Borromean windows of AAAAAA and its parts, in soft-core wells

Particles move in the three-dimensional continuum at zero total momentum, with H = Σkᵢpᵢ² + gΣxᵢⱼ v(rᵢⱼ), p = −i∇ and v(r) = exp(−(r/0.5)²) − exp(−r²). Here k = ħ²/2m is 1/2 for A, and x is 1 for AA. Like particles are bosons. For AAA, AAAA, AAAAA and AAAAAA, numbered as written, bound the critical g above which H has negative spectrum. Which can be bound while none of their parts is?

Bounds are rounded outwards (lower ones down, upper ones up), which can only narrow a proved window. The table's ratios come from the printed bounds, and are also rounded outwards.

Counting nodes at zero energy shows that p² + gv first binds at g₀ ∈ [3.3324, 3.3325]. So a pair binds at g₀(kᵢ + kⱼ)/x, which is in [3.332, 3.333] for AA.
If the kinetic energy T is at least Σaᵢⱼpᵢⱼ², with each pᵢⱼ conjugate to rᵢⱼ, then H ≥ 0 for g ≤ g₀ min(a/x). The naive shares (kᵢ + kⱼ)/(number of bodies − 1) drop each pair's overall motion, and Hall and Post's (kᵢ + kⱼ)(mᵢ + mⱼ)/Σm do not. Shares and their equations are exact rationals, used unrounded, and decimals of a/x are rounded down. In the other direction, a trial state has negative energy above g = ⟨T⟩/⟨−Σxv⟩.

AAA. For AA, the naive a/x = 1/2 gives 1.666, and Hall and Post's 2/3 gives 2.221. A Gaussian with ⟨r²⟩ ≈ 3.67 has ⟨T⟩ ≤ 1.225 and ⟨Σxv⟩ ≤ −0.3836, so its energy is negative from g = 3.194.

AAAA. For AA, the naive a/x = 1/3 gives 1.110, and Hall and Post's 1/2 gives 1.666. A Gaussian with ⟨r²⟩ ≈ 3.67 has ⟨T⟩ ≤ 1.837 and ⟨Σxv⟩ ≤ −0.7673, so its energy is negative from g = 2.395.

AAAAA. For AA, the naive a/x = 1/4 gives 0.833, and Hall and Post's 2/5 gives 1.332. A Gaussian with ⟨r²⟩ ≈ 3.67 has ⟨T⟩ ≤ 2.450 and ⟨Σxv⟩ ≤ −1.278, so its energy is negative from g = 1.918.

AAAAAA. For AA, the naive a/x = 1/5 gives 0.666, and Hall and Post's 1/3 gives 1.110. A Gaussian with ⟨r²⟩ ≈ 3.67 has ⟨T⟩ ≤ 3.062 and ⟨Σxv⟩ ≤ −1.918, so its energy is negative from g = 1.597.

Sums of correlated Gaussians (their number and time in brackets) give upper bounds. The last column is the critical g relative to the g at which one of the cluster's pairs first binds, so it is at most 1.
cluster | critical g ≥ | ≤, small basis | ≤, large basis | ratio
AAA | 2.221 | 2.645 (8, 0.2 s) | 2.642 (32, 2.4 s) | [0.666, 0.793]
AAAA | 1.666 | 2.102 (6, 0.6 s) | 2.097 (28, 12 s) | [0.499, 0.630]
AAAAA | 1.332 | 1.728 (5, 4.7 s) | 1.725 (12, 34 s) | [0.399, 0.518]
AAAAAA | 1.110 | 1.463 (4, 47 s) | 1.461 (7, 140 s) | [0.333, 0.439]
AAA is bound with no bound part for 2.642 < g ≤ 3.332. AAAA is bound with no bound part for 2.097 < g ≤ 2.221. AAAAA has negative spectrum before any pair does, but AAAA is only excluded up to 1.666, so which of them binds first is undecided. AAAAAA has negative spectrum before any pair does, but AAAAA is only excluded up to 1.332, so which of them binds first is undecided.